Quantum Max Cut on a graph with 8 vertices and 14 edges, with weights

On 8 qubits, hᵢⱼ = (1 − SWAPᵢⱼ)/2 projects on a singlet. Bound the top eigenvalue λ of Σ w hᵢⱼ over the 14 edges:
w = 3 on 1–5, 2–7, 4–6
w = 2 on 1–2, 2–3, 3–4, 3–6, 4–5, 4–8, 5–6, 6–7
w = 1 on 4–7, 6–8, 7–8

Bounds are rounded outwards (lower ones down, upper ones up). Percentages come from the printed bounds, and the share of λ that the matching achieves is rounded down.

Any state's score bounds λ from below. A maximum cut, {1,3,4,7} | {2,5,6,8}, misses 3–4, 4–7, 5–6, 6–8, and scores 22/2 as a product state. Singlets on the matching 1–5, 2–7, 3–6, 4–8 leave 1/4 on the other edges, and score 10 + 18/4 = 14.5.

From above, a star of d edges has Σh ≤ (d+1)/2, so the positive parts of 2⟨h⟩ − 1 form a fractional matching. Its dual, yᵢ + yⱼ ≥ w with y = 2 on {1,2,4} and 1 on {3,5,6,7} (0 elsewhere), gives λ ≤ (28 + 10)/2 = 19.

Squares of Hermitian operators are nonnegative, and expand by h² = h and {hᵢⱼ, hᵢₖ} = (hᵢⱼ + hᵢₖ − hⱼₖ)/2.
  (9 − 4h₁₂ − 8h₁₅)² = 81 − 40h₁₂ − 64h₁₅ − 16h₂₅, weight 1
  (5 − 2h₁₂ − 3(h₂₃ + h₂₇))² = 25 − 10h₁₂ − 13.5(h₂₃ + h₂₇) − 3(h₁₃ + h₁₇) − 4.5h₃₇, weight 12
  (8 − 3h₃₄ − 2h₄₅ − 4h₄₆ − h₄₇ − 5h₄₈)² = 64 − 21h₃₄ − 15h₄₅ − 26h₄₆ − 8h₄₇ − 30h₄₈ − 3h₃₅ − 6h₃₆ − 1.5h₃₇ − 7.5h₃₈ − 4h₅₆ − h₅₇ − 5h₅₈ − 2h₆₇ − 10h₆₈ − 2.5h₇₈, weight 3
  (8 − 6h₁₅ − 3(h₄₅ + h₅₆))² = 64 − 42h₁₅ − 25.5(h₄₅ + h₅₆) − 9(h₁₄ + h₁₆) − 4.5h₄₆, weight 4
  (4 − 2(h₃₆ + h₄₆ + h₆₇) − (h₅₆ + h₆₈))² = 16 − 6(h₃₆ + h₄₆ + h₆₇) − 3.5(h₅₆ + h₆₈) − 2(h₃₄ + h₃₇ + h₄₇) − (h₃₅ + h₃₈ + h₄₅ + h₄₈ + h₅₇ + h₇₈) − 0.5h₅₈, weight 13
  (5 − 3(h₂₇ + h₆₇) − h₇₈)² = 25 − 15(h₂₇ + h₆₇) − 6h₇₈ − 4.5h₂₆ − 1.5(h₂₈ + h₆₈), weight 5
  (3 − 2(h₃₄ + h₃₆ + h₄₆))² = 9 − 6(h₃₄ + h₃₆ + h₄₆), weight 11
  (3 − 2(h₄₇ + h₄₈ + h₇₈))² = 9 − 6(h₄₇ + h₄₈ + h₇₈), weight 5
The weighted sum is ≥ 0, with constant 81 + 12×25 + 3×64 + 4×64 + 13×16 + 5×25 + 11×9 + 5×9 = 1306. Dropping non-edges, each coefficient of −h should reach 80w:
  1–2: 40 + 12×10 = 160
  1–5: 64 + 4×42 = 232, short by 8
  2–3: 12×13.5 = 162
  2–7: 12×13.5 + 5×15 = 237, short by 3
  3–4: 3×21 + 13×2 + 11×6 = 155, short by 5
  3–6: 3×6 + 13×6 + 11×6 = 162
  4–5: 3×15 + 4×25.5 + 13×1 = 160
  4–6: 3×26 + 4×4.5 + 13×6 + 11×6 = 240
  4–7: 3×8 + 13×2 + 5×6 = 80
  4–8: 3×30 + 13×1 + 5×6 = 133, short by 27
  5–6: 3×4 + 4×25.5 + 13×3.5 = 159.5, short by 0.5
  6–7: 3×2 + 13×6 + 5×15 = 159, short by 1
  6–8: 3×10 + 13×3.5 + 5×1.5 = 83
  7–8: 3×2.5 + 13×1 + 2×5×6 = 80.5
Since h ≤ 1, λ ≤ (1306 + 44.5)/80 < 16.8813.

Diagonalization certifies 15.66019 ≤ λ ≤ 15.66020. Measured from the lower end, the stars are 21% off and these squares 7.8%. At level k of a hierarchy, a semidefinite program finds the best sum of squares of degree-k polynomials in Paulis or swaps:
  Pauli level 1 (28 moments): λ ≤ 19.9480, 27% off
  swap level 1 (238 moments): λ ≤ 15.7733, 0.72% off
  Pauli level 2 (238 moments, 0.1 s): λ ≤ 15.6729, 0.081% off
  swap level 1 plus products of two edges (621 moments, 0.9 s): λ ≤ 15.66020, <0.001% off

Uncertified ⟨h⟩ at swap level 1 (in brackets, the top eigenstate): 0.38 (0.32) on 1–2, 0.92 (0.94) on 1–5, 0.65 (0.66) on 2–3, 0.79 (0.81) on 2–7, 0.30 (0.27) on 3–4, 0.74 (0.81) on 3–6, 0.45 (0.44) on 4–5, 0.37 (0.29) on 4–6, 0.18 (0.19) on 4–7, 0.88 (0.95) on 4–8, 0.34 (0.31) on 5–6, 0.65 (0.65) on 6–7, 0.17 (0.22) on 6–8, 0.38 (0.33) on 7–8. The relaxation puts 7.542 on the 21 pairs within {1…7}, where a total spin ≥ 1/2 allows (7 − 1)(7 + 3)/8 = 7.5. That constraint alone gives 15.7608, closing 11% of the gap.

Total spin 4 scores 0. For each lower total spin S, the top eigenvalue, and its bound from swap level 1 with ⟨hS²⟩ = S(S+1)⟨h⟩ imposed:
  S = 3, irrep [7,1], dimension 8 − 1 = 7: 6.610; bound 6.612
  S = 2, irrep [6,2], dimension 28 − 8 = 20: 11.640; bound 11.724
  S = 1, irrep [5,3], dimension 56 − 28 = 28: 14.326; bound 14.726
  S = 0, irrep [4,4], dimension 70 − 56 = 14: 15.660; bound 15.727
Only S = 0 has a bound reaching λ.

By the printed squares alone, the matching achieves 14.5/16.8813 ≥ 85.8% of λ.